Zero-point energy of ¹²C³²S from local energies

The ³Π state of ¹²C³²S, not rotating and with electron spin ignored, is modelled in cm⁻¹ on the whole line by

H = −9.351 d²/dx² + V, V = 34900y² + 2500y³ + 700y⁴, y = 1 − e⁻ˣ < 1.

Here x = 2.2(r − 1.568) for a bond length r in Å, and the reduced mass 8.7252 u gives the kinetic coefficient K = 9.351. V was fitted to B3LYP/def2-TZVPP energies from 1.37 to 1.92 Å (rms error 5 cm⁻¹ about its unrounded minimum) and made to keep a single well outside that range; the rounded numbers define H.

Enclose the lowest eigenvalue E₀, and test the spectroscopic formulas for ¹²C³²S against it. All claims are about this model, not about experiment.

Bounds, including any figure marked "at least", are rounded outwards (lower ones down, upper ones up). Slacks and percentages come from the printed numbers.

Expanding, V = 34900(x² − 0.9284x³ + 0.4959x⁴ + …). Perturbation theory then gives levels Y₀₀ + ωₑ(v + ½) − ωₑxₑ(v + ½)², with ωₑ = 2√(9.351·34900) = 1142.540853, ωₑxₑ = 8.154871 and Dunham's constant Y₀₀ = −0.023893.

A Morse curve D(y − η)² has levels (2v + 1)√(KD)(1 − η) − K(v + ½)². With D = 32698 and η = −0.00083, V minus that curve is about −0.02253 − 54.28y + 2202y² + 2500y³ + 700y⁴, which is at least −0.36 (lowest at y = 0.012). So

E₀ ≥ √(9.351·32698)·1.00083 − 9.351/4 − 0.36 ≥ 550.7.

For A = d/dx + W(y), H = K A†A + U with U = V − KW² + K(1 − y)dW/dy, so E₀ ≥ min U. A linear W repeats the Morse comparison. A term wy² in W would cancel the 2500y³ at w ≈ 2.19, and keeps U bounded below for |w| < √(700/9.351) = 8.65. Take

W = −0.46419 + 61.082y + 2.186y²,
U ≈ 569.1629 − 0.02518y − 10.59y² + 2.811y³ + 655.3y⁴.

U has minima 569.1203 at y = −0.091 and 569.1199 at y = 0.089, so E₀ ≥ 569.119. That removes 99.5% of the Morse bound's slack. It is still 0.088 under the best upper bound below, 569.207473. In an uncertified grid solution the discarded K⟨A†A⟩ accounts for 3.9×10⁻⁵ cm⁻¹, and the rest is the mean of U above the bound.

From above, take φ = exp(−60.65x − 61.1e⁻ˣ). Integrating by parts, 122.2⟨yⁿ⁺¹⟩ = (0.9 − n)⟨yⁿ⟩ + n⟨yⁿ⁻¹⟩, so ⟨y⟩ = 0.007365, ⟨y²⟩ = 0.0081772791, ⟨y³⟩ = 4.6931×10⁻⁵ and ⟨y⁴⟩ = 0.00019995. The kinetic energy is 9.351·60.65/2, and

E₀ ≤ ⟨H⟩ ≈ 283.56908 + 285.38704 + 0.11733 + 0.13996, at most 569.2135.

The local energy Hφ/φ ≈ 569.45 − 57.13y − 9.247y² + 2500y³ + 700y⁴ has variance σ² = 20.222. Also V ≥ 32700(y + 0.002)² − 3, which puts E₁ above 1638. Temple's inequality, E₀ ≥ ⟨H⟩ − σ²/(E₁ − ⟨H⟩), then lowers ⟨H⟩ by 20.222/(1638 − 569.2135) ≈ 0.01892, to E₀ ≥ 569.1944.

Now multiply φ by a polynomial F(y). Any positive ψ gives Barta's bound E₀ ≥ min Hψ/ψ, which is the factorization with W = −ψ′/ψ; a linear program chooses F for it. Temple's bound uses the F of lowest energy (Ritz's). Each slack is the distance below 569.207473, relative to the anharmonic shift |E₀ − ωₑ/2| = 2.06.

degree ≤ | Barta | slack | Temple | slack | Ritz (upper) | time
0 | −11355.2 | 579000% | 569.1944 | 0.63% | 569.2135 | 200 ms
2 | −898.0 | 71200% | 569.195 | 0.61% | 569.2133 | 400 ms
4 | 568.75 | 22% | 569.207442 | 0.0015% | 569.207480 | 500 ms
6 | 569.183 | 1.2% | 569.207472 | 4.9×10⁻⁵% | 569.207473 | 700 ms
8 | 569.20674 | 0.036% | 569.207472 | 4.9×10⁻⁵% | 569.207473 | 1.3 s

Barta's certificate for degree ≤ 6 is F = 1 + 0.014367y + 0.015y² − 0.7184y³ − 0.696y⁴ − 0.417y⁵ + 0.803y⁶. Its local energy dips to 569.1841 at y = −0.187, 569.1835 at y = −0.022 and 569.1835 at y = 0.129, while φ has an rms width of 0.090 in y. Sturm's theorem shows that neither F nor (H − 569.183)(Fφ)/φ has a root with y ≤ 1.

Barta's bound passes Temple's for φ alone at degree 8. For ¹²C³²S the best enclosure is 569.207472 ≤ E₀ ≤ 569.207473 cm⁻¹. Hence ωₑ/2 = 571.27 is too high by at least 2.0, ωₑ/2 − ωₑxₑ/4 = 569.2317 is too high by at least 0.024 and ωₑ/2 − ωₑxₑ/4 + Y₀₀ = 569.207816 is too high by at least 0.00034.

Gaps and ratios use the printed bounds unless stated. Intermediate decimals and uncertified values are each rounded from full precision. The final lower bound is the table's at degree 6, and the worked certificates are lower rungs.